Ground-state phase diagram of the Ising model on the hyperkagome lattice

The infinite hyperkagome lattice has sites (1,−1,−1), (2,0,−1), (−1,1,−1), (1,0,0), (0,1,0), (−1,2,0), (−1,−1,1), (0,0,1), (2,2,1), (0,−1,2), (2,1,2), (1,2,2), repeated with periods (4,0,0), (0,4,0) and (0,0,4), with metric R² = x² + y² + z². Each site has a spin σ = ±1, and H = Σ J σᵢσⱼ, counting each pair once, with couplings labelled by symmetry class.

class | R² | example | pairs per site
1 | 2 | (1,0,0) to (0,1,0) | 2
2 | 6 | (2,0,−1) to (0,1,0) | 2
2′ | 6 | (1,0,0) to (−1,−1,1) | 1

Bound the ground-state energy per site, E₀, for all real J₁, J₂ and J₂′.

With spatial averages C = ⟨σᵢσⱼ⟩, the energy per site is E = 2J₁C₁ + 2J₂C₂ + J₂′C₂′. An inequality that holds in every state of a small cluster can be averaged over all the cluster's symmetry images. That makes it a linear constraint on these moments in any configuration, periodic or not. Below, a, b, c, … are the values on a cluster's sites, in order, and brackets give the classes of their pairs.

On the triangle a (1,−1,−1), b (1,0,0), c (0,1,0) [ab, bc in class 1; ac in 2′], ⟨(a−b+c)²⟩ = 3 − 4C₁ + 2C₂′ ≥ 1, as the sum is odd, so L₁ = 1 − 2C₁ + C₂′ ≥ 0.
On the triangle a (2,0,−1), b (1,0,0), c (0,1,0) [ab, bc in 1; ac in 2], (a−b+c)² ≥ 1 gives L₂ = 1 − 2C₁ + C₂ ≥ 0.
On (1,0,0), (0,1,0), (−1,−1,1) [ab in 1; bc in 2; ac in 2′], (a−b+c)² ≥ 1 gives L₃ = 1 − C₁ − C₂ + C₂′ ≥ 0.
On the sites of L₃, (b+c−a)² ≥ 1 gives L₄ = 1 − C₁ + C₂ − C₂′ ≥ 0.
On the sites of L₃, (a+b−c)² ≥ 1 gives L₅ = 1 + C₁ − C₂ − C₂′ ≥ 0.
On the sites of L₃, (a+b+c)² ≥ 1 gives L₆ = 1 + C₁ + C₂ + C₂′ ≥ 0.
On the sites of L₁, (a+b+c)² ≥ 1 gives L₇ = 1 + 2C₁ + C₂′ ≥ 0.
On the sites of L₂, (a+b+c)² ≥ 1 gives L₈ = 1 + 2C₁ + C₂ ≥ 0.
On (1,0,0), (0,1,0), (0,0,1) [all pairs in class 1], (a+b+c)² ≥ 1 gives L₉ = 1 + 3C₁ ≥ 0.

These enclose a polytope with 7 vertices. As E is linear, its least value at a vertex bounds E₀ from below.

vertex | k with Lₖ = 0 | C₁ | C₂ | C₂′ | E
I | 1, 2, 3, 4, 5 | 1 | 1 | 1 | 2J₁ + 2J₂ + J₂′
II | 2, 4, 6, 8 | 0 | −1 | 0 | −2J₂
III | 3, 5, 7, 9 | −1/3 | 1 | −1/3 | (6J₂ − 2J₁ − J₂′)/3
IV | 4, 5, 8, 9 | −1/3 | −1/3 | 1 | (3J₂′ − 2J₁ − 2J₂)/3
V | 6, 7, 8, 9 | −1/3 | −1/3 | −1/3 | (−2J₁ − 2J₂ − J₂′)/3
VI | 1, 3, 6, 7 | 0 | 0 | −1 | −J₂′
VII | 1, 2, 6 | 1/5 | −3/5 | −3/5 | (2J₁ − 6J₂ − 3J₂′)/5

Periodic structures realize these:
I: σ = +1 everywhere.
II: σ = −1 only at (1,0,0), (3,2,0), (2,2,1), (3,3,1), (2,0,3), (1,3,3), with periods (4,0,0), (0,4,0), (0,0,4) (12-site cell).
III: σ = +1 only where 2x + z ≡ 0, 3 mod 4 (12-site cell).
IV: σ = −1 only where x + 2y ≡ 2, 3 mod 4 (12-site cell).
V: σ = −1 only where x ≡ 0 mod 2 (12-site cell).
VI: σ = −1 only at (1,0,0), (0,1,0), (3,2,0), (0,0,1), (2,2,1), (−1,3,1), (2,1,2), (1,2,2), (0,3,2), (1,−1,3), (2,0,3), (−1,1,3), with periods (4,4,0), (4,0,4), (0,4,4) (24-site cell).

No structure was found for VII, so the bounds do not meet everywhere. At J₁ = −1, J₂ = 1, J₂′ = 1, for example, VII and II give −11/5 ≤ E₀ ≤ −2, a gap of 4.6% of the range of the realized vertices' energies, −2 to 7/3. A realized vertex is a ground state wherever no adjacent vertex (in brackets) is lower:
I: 2J₁ + 4J₂ + J₂′ ≤ 0 (II), 2J₁ + J₂′ ≤ 0 (III), J₁ + J₂ ≤ 0 (IV), J₁ + J₂ + J₂′ ≤ 0 (VI), J₁ + 2J₂ + J₂′ ≤ 0 (VII).
II: 2J₁ + 4J₂ + J₂′ ≥ 0 (I), 4J₂ + 3J₂′ ≥ 2J₁ (IV), 4J₂ ≥ 2J₁ + J₂′ (V), 2J₁ + 4J₂ ≥ 3J₂′ (VII).
III: 2J₁ + J₂′ ≥ 0 (I), J₂′ ≥ 2J₂ (IV), J₂ ≤ 0 (V), J₁ ≥ 3J₂ + J₂′ (VI).
IV: J₁ + J₂ ≥ 0 (I), 2J₁ ≥ 4J₂ + 3J₂′ (II), 2J₂ ≥ J₂′ (III), J₂′ ≤ 0 (V).
V: 2J₁ + J₂′ ≥ 4J₂ (II), J₂ ≥ 0 (III), J₂′ ≥ 0 (IV), J₁ + J₂ ≥ J₂′ (VI).
VI: J₁ + J₂ + J₂′ ≥ 0 (I), 3J₂ + J₂′ ≥ J₁ (III), J₂′ ≥ J₁ + J₂ (V), J₁ + J₂′ ≥ 3J₂ (VII).

The last table starts from the box in which each moment has its own range, and admits the Lₖ by cluster size. It counts the region's vertices and those that a structure realizes. The searches whose results were kept took 0.3 s.

inequalities | vertices | realized | relative volume
none | 8 | 1 | 5.96
up to 3 sites | 7 | 6 | 1.00